H in a magnetic field of 0.6 and in a tube of radius 5: from a local energy fitted at a few configurations to a proof

An electron moves at distance r from a charge 1 fixed at the origin, and at distance ρ from the z axis. A magnetic field of strength 0.6 is parallel to z. In the symmetric gauge, and with spin left out, it adds 0.6²/8 times the squared distance from the axis. A hard wall confines it to ρ ≤ 5. E is the lowest level with angular momentum 0 about the z axis. In atomic units
  H = −∇²/2 + V, with V = 9ρ²/200 − 1/r.
A large variational calculation gives E ≈ −0.427382 (computed). The task is to prove a lower bound without a basis set.

The configurations are 0 ≤ ρ ≤ r with ρ ≤ 5. The lowest state is unique and has no nodes, so it is a function of r and ρ. With Δ = ∇²,
  |∇r|² = 1, |∇ρ|² = 1, ∇r·∇ρ = ρ/r, Δr = 2/r, Δρ = 1/ρ.

The local energy of φ = exp(−S) is
  W = Hφ/φ = V + ΔS/2 − |∇S|²/2.
For any state ψ of this form, integration by parts gives ⟨ψ|H − W|ψ⟩ = ∫|∇ψ − ψ∇φ/φ|²/2 ≥ 0, so E ≥ inf W (Barta's inequality). Here S must be finite inside the region. It may have cusps, but no kink across a surface, which would add a delta function to W. It is easy to choose the coefficients that maximize the lowest W on a sample of configurations, but that proves nothing, since the optimum tends to push W down wherever it is not sampled. So minimize W numerically to find a counterexample, a simple configuration where W is lower, add it to the sample, and optimize again. The coefficients are rounded one at a time, optimizing the rest again. Rounding can lower W a little. The final bound is a round number just below inf W, and its gap to E comes from the printed numbers. Where W can diverge, the constraint is that its leading coefficient is not negative. Limits are for ε → 0⁺.

Take S = αr + β ln(25 − ρ²) + γr²ρ²/(2 + r²) + δρ²/(1 + ρ²), for which
  ∂S/∂r = α + 2γrρ²/(2 + r²) − 2γr³ρ²/(2 + r²)²,
  ∂S/∂ρ = 2δρ/(1 + ρ²) − 2δρ³/(1 + ρ²)² + 2γr²ρ/(2 + r²) − 2βρ/(25 − ρ²),
  ΔS = 2α/r + 4δ/(1 + ρ²) − 12δρ²/(1 + ρ²)² + 8δρ⁴/(1 + ρ²)³ + 4γr²/(2 + r²) + 14γρ²/(2 + r²) − 22γr²ρ²/(2 + r²)² + 8γr⁴ρ²/(2 + r²)³ − 4β/(25 − ρ²) − 4βρ²/(25 − ρ²)².
The last two terms of S were picked by scanning about 45 simple ones, with constants sized from the variational wave function. That scan already optimized S over all configurations, and proved E ≥ −0.4361 with
  S = 1.0096r − 0.4 ln(25 − ρ²) + 0.04r²ρ²/(2 + r²) + 0.01ρ²/(1 + ρ²).
Here the coefficients are found again from a sample, and the known optimum's gap to E sets how finely to round, and when to stop.

Begin with a sample of typical configurations, drawn at random from the variational wave function and moved to the nearest points of a coarse grid:
  r = 0.8, ρ = 0.6 (at 49° to the axis): W ≈ −1.2338 + 1.25α − 0.082355β + 1.1078γ + 0.50885δ − (0.70711α − 0.025828β + 0.27115γ + 0.34407δ)² − (0.022778β − 0.13606γ − 0.30344δ)²
  r = 1, ρ = 0.6 (at 37° to the axis): W ≈ −0.984 + α − 0.0824β + 1.12γ + 0.509δ − (0.707α − 0.0207β + 0.283γ + 0.275δ)² − (0.0275β − 0.226γ − 0.367δ)²
  r = 0.7, ρ = 0.6 (at 59° to the axis): W ≈ −1.4124 + 1.4286α − 0.082355β + 1.1151γ + 0.50885δ − (0.70711α − 0.029517β + 0.25809γ + 0.39323δ)² − (0.017738β − 0.086008γ − 0.2363δ)²
  r = 0.5, ρ = 0.4 (at 53° to the axis): W ≈ −1.9928 + 2α − 0.081034β + 0.6366γ + 1.0763δ − (0.70711α − 0.018219β + 0.094979γ + 0.33632δ)² − (0.013664β − 0.037712γ − 0.25224δ)²
  r = 1.2, ρ = 0.6 (at 30° to the axis): W ≈ −0.8171 + 0.8333α − 0.08235β + 1.161γ + 0.5089δ − (0.7071α − 0.01722β + 0.2809γ + 0.2294δ)² − (0.02982β − 0.3076γ − 0.3973δ)²
  r = 0.4, ρ = 0.4 (perpendicular to the axis): W ≈ −2.4928 + 2.5α − 0.081034β + 0.60794γ + 1.0763δ − (0.70711α − 0.022773β + 0.080701γ + 0.4204δ)²
  r = 0.8, ρ = 0.2 (at 14° to the axis): W ≈ −1.2482 + 1.25α − 0.080257β + 0.55407γ + 1.7069δ − (0.70711α − 0.002833β + 0.030128γ + 0.065376δ)² − (0.010972β − 0.066391γ − 0.2532δ)²
  r = 1, ρ = 0.4 (at 24° to the axis): W ≈ −0.9928 + α − 0.08103β + 0.8681γ + 1.076δ − (0.7071α − 0.009109β + 0.1257γ + 0.1682δ)² − (0.02087β − 0.1728γ − 0.3853δ)²
  r = 0.6, ρ = 0.4 (at 42° to the axis): W ≈ −1.6595 + 1.6667α − 0.081034β + 0.67221γ + 1.0763δ − (0.70711α − 0.015182β + 0.10628γ + 0.28026δ)² − (0.016974β − 0.064318γ − 0.31334δ)²
  r = 0.2, ρ = 0.2 (perpendicular to the axis): W ≈ −4.9982 + 5α − 0.080257β + 0.17227γ + 1.7069δ − (0.70711α − 0.011332β + 0.010983γ + 0.2615δ)²
  r = 0.44, ρ = 0.4 (at 65° to the axis): W ≈ −2.2655 + 2.2727α − 0.081034β + 0.61855γ + 1.0763δ − (0.70711α − 0.020703β + 0.086768γ + 0.38218δ)² − (0.0094873β − 0.020799γ − 0.17514δ)²
  r = 0.64, ρ = 0.6 (at 70° to the axis): W ≈ −1.5463 + 1.5625α − 0.082355β + 1.1237γ + 0.50885δ − (0.70711α − 0.032285β + 0.24746γ + 0.43009δ)² − (0.011984β − 0.050193γ − 0.15964δ)²
  r = 0.6, ρ = 0.2 (at 19° to the axis): W ≈ −1.6649 + 1.6667α − 0.080257β + 0.39687γ + 1.7069δ − (0.70711α − 0.0037773β + 0.02657γ + 0.087168δ)² − (0.010684β − 0.040678γ − 0.24655δ)²
  r = 0.7, ρ = 0.1 (at 8° to the axis): W ≈ −1.4281 + 1.4286α − 0.080064β + 0.41362γ + 1.9218δ − (0.70711α − 0.00080845β + 0.007169γ + 0.019805δ)² − (0.0056011β − 0.027544γ − 0.13721δ)²
  r = 0.6, ρ = 0.6 (perpendicular to the axis): W ≈ −1.6505 + 1.6667α − 0.082355β + 1.1311γ + 0.50885δ − (0.70711α − 0.034437β + 0.23913γ + 0.45876δ)²
  r = 4.4, ρ = 4.4 (perpendicular to the axis): W ≈ 0.64393 + 0.22727α − 1.5719β + 2.0991γ − 0.0043508δ − (0.70711α − 1.1033β + 6.168γ + 0.015011δ)²
The last 11 were added one at a time, because the fits to smaller samples gave huge coefficients or overshot the computed E by too much.

Round 1. The best coefficients for the sample are about δ = 0.071, γ = 0.1, β = 0.264 and α = 1.015, and the lowest W in it is then −0.4220. That is above the computed E, so W must be lower somewhere else.
A counterexample is r = 5, ρ = 5 − ε (at the wall, perpendicular to the axis), where
  ε²W → −β²/2 − β/2.
With these coefficients that is −0.17, so W → −∞. Add it to the sample.

Round 2. The best coefficients for the sample are about δ = 0.059, γ = 0.079, β = −0.002 and α = 1.02, and the lowest W in it is then −0.4241. That is above the computed E, so W must be lower somewhere else.
A counterexample is r = 3, ρ = 3 (perpendicular to the axis), where
  W ≈ 0.071667 + 0.33333α − 0.19531β + 2.1908γ − 0.016δ − (0.70711α − 0.26517β + 4.1024γ + 0.042426δ)².
With these coefficients that is −0.5149. Add it to the sample.

Round 3. The best coefficients for the sample are about δ = 0.023, γ = 0.047, β = −0.35 and α = 1.018, and the lowest W in it is then −0.4310.
A counterexample is r = 2, ρ = 2 (perpendicular to the axis), where
  W ≈ −0.32 + 0.5α − 0.1134β + 2.296γ − 0.048δ − (0.7071α − 0.1347β + 2.514γ + 0.1131δ)².
With these coefficients that is −0.4526. Add it to the sample.

Round 4. The best coefficients for the sample are about δ = 0.004, γ = 0.034, β = −0.488 and α = 1.014, and the lowest W in it is then −0.4346.
A counterexample is r = 4.5, ρ = 4.5 (perpendicular to the axis), where
  W ≈ 0.68903 + 0.22222α − 2.2161β + 2.0951γ − 0.0040122δ − (0.70711α − 1.3398β + 6.3125γ + 0.014093δ)².
With these coefficients that is −0.4468. Add it to the sample.

Round 5. The best coefficients for the sample are about δ = 0.004, γ = 0.035, β = −0.47 and α = 1.0146, and the lowest W in it is then −0.4347.
A counterexample is r = 1.7, ρ = 1.7 (perpendicular to the axis), where
  W ≈ −0.4582 + 0.5882α − 0.1023β + 2.303γ − 0.06422δ − (0.7071α − 0.1087β + 2.002γ + 0.1589δ)².
With these coefficients that is −0.4373. Add it to the sample.

Round 6. The best coefficients for the sample are about δ = 0.014, γ = 0.046, β = −0.29 and α = 1.011, and the lowest W in it is then −0.4356.
No configuration is much lower now. With S = 1.011r − 0.29 ln(25 − ρ²) + 0.046r²ρ²/(2 + r²) + 0.014ρ²/(1 + ρ²), the inequality W ≥ −0.4365, with its denominators cleared, was verified rigorously for all configurations by Bernstein subdivision. That proves E ≥ −0.4365, which leaves a gap of 0.0091 to the computed E. This bound is worse than the −0.4361 that the scan had already proved. Without rounding, the lowest W in the sample could reach −0.4355 (computed). So no coefficients can give more than about that, and the rest of the gap needs more terms.